25 free fermions in a hexomino

· · A ·
· · B C
D E F ·

A to F are unit squares. Spinless fermions fill the lowest 25 levels λₙ of the continuum −∇² in their union, which has hard walls. Bound each level and the total energy. Which level is sin πx sin πy?

Bounds are rounded outwards (lower ones down, upper ones up). Gaps and percentages come from the printed bounds.

With area 6, the Li–Yau bound on the sum is 2π×25²/6 ≥ 654.4. Cutting the region into rectangles, and freeing each side that isn't entirely wall, lowers every level. A rectangle's levels are π² times the sum of (half-waves/length)² along x and y:

piece | size | hard on | levels/π²
A | 1×1 | left, right, top | 1 + (1/2)² = 5/4; 1 + (3/2)² = 13/4; 2² + (1/2)² = 17/4; 2² + (3/2)² = 25/4; too high: 1 + (5/2)² = 29/4
B | 1×1 | left | (1/2)² + 0 = 1/4; (1/2)² + 1 = 5/4; (3/2)² + 0 = 9/4; (3/2)² + 1 = 13/4; (1/2)² + 2² = 17/4; (3/2)² + 2² = 25/4; (5/2)² + 0 = 25/4; too high: (5/2)² + 1 = 29/4
C | 1×1 | right, bottom, top | (1/2)² + 1 = 5/4; (3/2)² + 1 = 13/4; (1/2)² + 2² = 17/4; (3/2)² + 2² = 25/4; too high: (5/2)² + 1 = 29/4
DE | 2×1 | left, bottom, top | (1/4)² + 1 = 17/16; (3/4)² + 1 = 25/16; (5/4)² + 1 = 41/16; (1/4)² + 2² = 65/16; (7/4)² + 1 = 65/16; (3/4)² + 2² = 73/16; (5/4)² + 2² = 89/16; (9/4)² + 1 = 97/16; too high: (7/4)² + 2² = 113/16
F | 1×1 | right, bottom | (1/2)² + (1/2)² = 1/2; (1/2)² + (3/2)² = 5/2; (3/2)² + (1/2)² = 5/2; (3/2)² + (3/2)² = 9/2; too high: (1/2)² + (5/2)² = 13/2

Hard partitions raise every level:

piece | size | levels/π²
A | 1×1 | 1 + 1 = 2; 1 + 2² = 5; 2² + 1 = 5; 2² + 2² = 8; too high: 1 + 3² = 10
BC | 2×1 | (1/2)² + 1 = 5/4; 1 + 1 = 2; (3/2)² + 1 = 13/4; (1/2)² + 2² = 17/4; 1 + 2² = 5; 2² + 1 = 5; (3/2)² + 2² = 25/4; (5/2)² + 1 = 29/4; 2² + 2² = 8; too high: (1/2)² + 3² = 37/4
DEF | 3×1 | (1/3)² + 1 = 10/9; (2/3)² + 1 = 13/9; 1 + 1 = 2; (4/3)² + 1 = 25/9; (5/3)² + 1 = 34/9; (1/3)² + 2² = 37/9; (2/3)² + 2² = 40/9; 1 + 2² = 5; 2² + 1 = 5; (4/3)² + 2² = 52/9; (7/3)² + 1 = 58/9; (5/3)² + 2² = 61/9; 2² + 2² = 8; too high: (8/3)² + 1 = 73/9

Crouzeix–Raviart levels μₙ on triangles of diameter at most h give 1/λₙ ≤ 1/μₙ + (0.1893h)² (Liu). This proves λ₂₇ ≥ 77.4, which lets the Lehmann–Goerisch method turn 26 piecewise polynomial Ritz functions into lower bounds. Level by level, there are four lower bounds and two upper ones:

n | ≥ cut | ≥ enclosing 4×3 box | ≥ Liu | ≥ Lehmann | ≤ Ritz | ≤ partitioned
1 | 2.46 | 1.71 | 7.68 | 7.7488 | 7.7489 | 10.97
2 | 4.93 | 3.56 | 10.38 | 10.4320 | 10.4321 | 12.34
3 | 10.48 | 5.00 | 12.76 | 12.8142 | 12.8143 | 14.26
4 | 12.33 | 6.64 | 14.92 | 14.9878 | 14.9879 | 19.74
5 | 12.33 | 6.85 | 17.26 | 17.3354 | 17.3355 | 19.74
6 | 12.33 | 9.93 | 19.64 | 19.7392 | 19.7393 | 19.74
7 | 15.42 | 10.48 | 24.50 | 24.6739 | 24.6740 | 27.42
8 | 22.20 | 10.96 | 27.56 | 27.7754 | 27.7755 | 32.08
9 | 24.67 | 12.33 | 29.00 | 29.2330 | 29.2331 | 37.29
10 | 24.67 | 14.25 | 35.48 | 35.8310 | 35.8311 | 40.58
11 | 25.29 | 15.42 | 35.58 | 35.9213 | 35.9215 | 41.95
12 | 32.07 | 16.51 | 39.64 | 40.0856 | 40.0859 | 43.87
13 | 32.07 | 18.16 | 41.07 | 41.4169 | 41.4172 | 49.35
14 | 32.07 | 19.73 | 43.07 | 43.4790 | 43.4793 | 49.35
15 | 40.09 | 19.80 | 45.80 | 46.2607 | 46.2610 | 49.35
16 | 40.09 | 20.01 | 46.50 | 46.9627 | 46.9630 | 49.35
17 | 41.94 | 23.09 | 48.81 | 49.3478 | 49.3482 | 49.35
18 | 41.94 | 23.30 | 48.81 | 49.3478 | 49.3482 | 49.35
19 | 41.94 | 25.29 | 52.19 | 52.8932 | 52.8936 | 57.03
20 | 44.41 | 26.59 | 54.34 | 55.0863 | 55.0868 | 61.69
21 | 45.03 | 27.41 | 60.86 | 61.7627 | 61.7637 | 63.61
22 | 54.89 | 28.03 | 61.88 | 62.7059 | 62.7076 | 66.90
23 | 59.83 | 29.88 | 63.18 | 64.1620 | 64.1638 | 71.56
24 | 61.68 | 31.32 | 64.51 | 65.5125 | 65.5138 | 78.96
25 | 61.68 | 32.07 | 69.18 | 70.2533 | 70.2586 | 78.96

Below, bracketing sums the cut and partitioned columns, and the finer Liu row and the last row sum theirs. The other rows are separate runs. Rows with a polynomial degree use Lehmann–Goerisch and Ritz, on meshes that are plain or graded towards the re-entrant corners. Liu's totals are compared with the last upper bound.

method | size | total ≥ | total ≤ | gap/upper | time
bracketing | 5 and 3 pieces | 796 | 1095 | 27% | –
Liu, h = 0.25 | 548 edges | 837.7 | – | 15% | 90 ms
Liu, h = 0.063 | 9104 edges | 974.6 | – | 1.1% | 1.7 s
degree 2 | 165 functions | no bound, as Ritz value 26 is 78.84 | 1026 | – | 10 ms
degree 3 | 391 functions | 971 | 990 | 1.9% | 50 ms
degree 3, graded | 697 functions | 977 | 989 | 1.2% | 60 ms
degree 5, graded | 2871 functions | 985.768 | 985.784 | 0.0016% | 0.2 s

The function sin πx sin πy vanishes on every grid line, so 2π² = 19.739… is an exact level. Only the enclosure of λ₆ contains it, so it is that level, and simple. It has 6 nodal domains, which is all that Courant's theorem allows.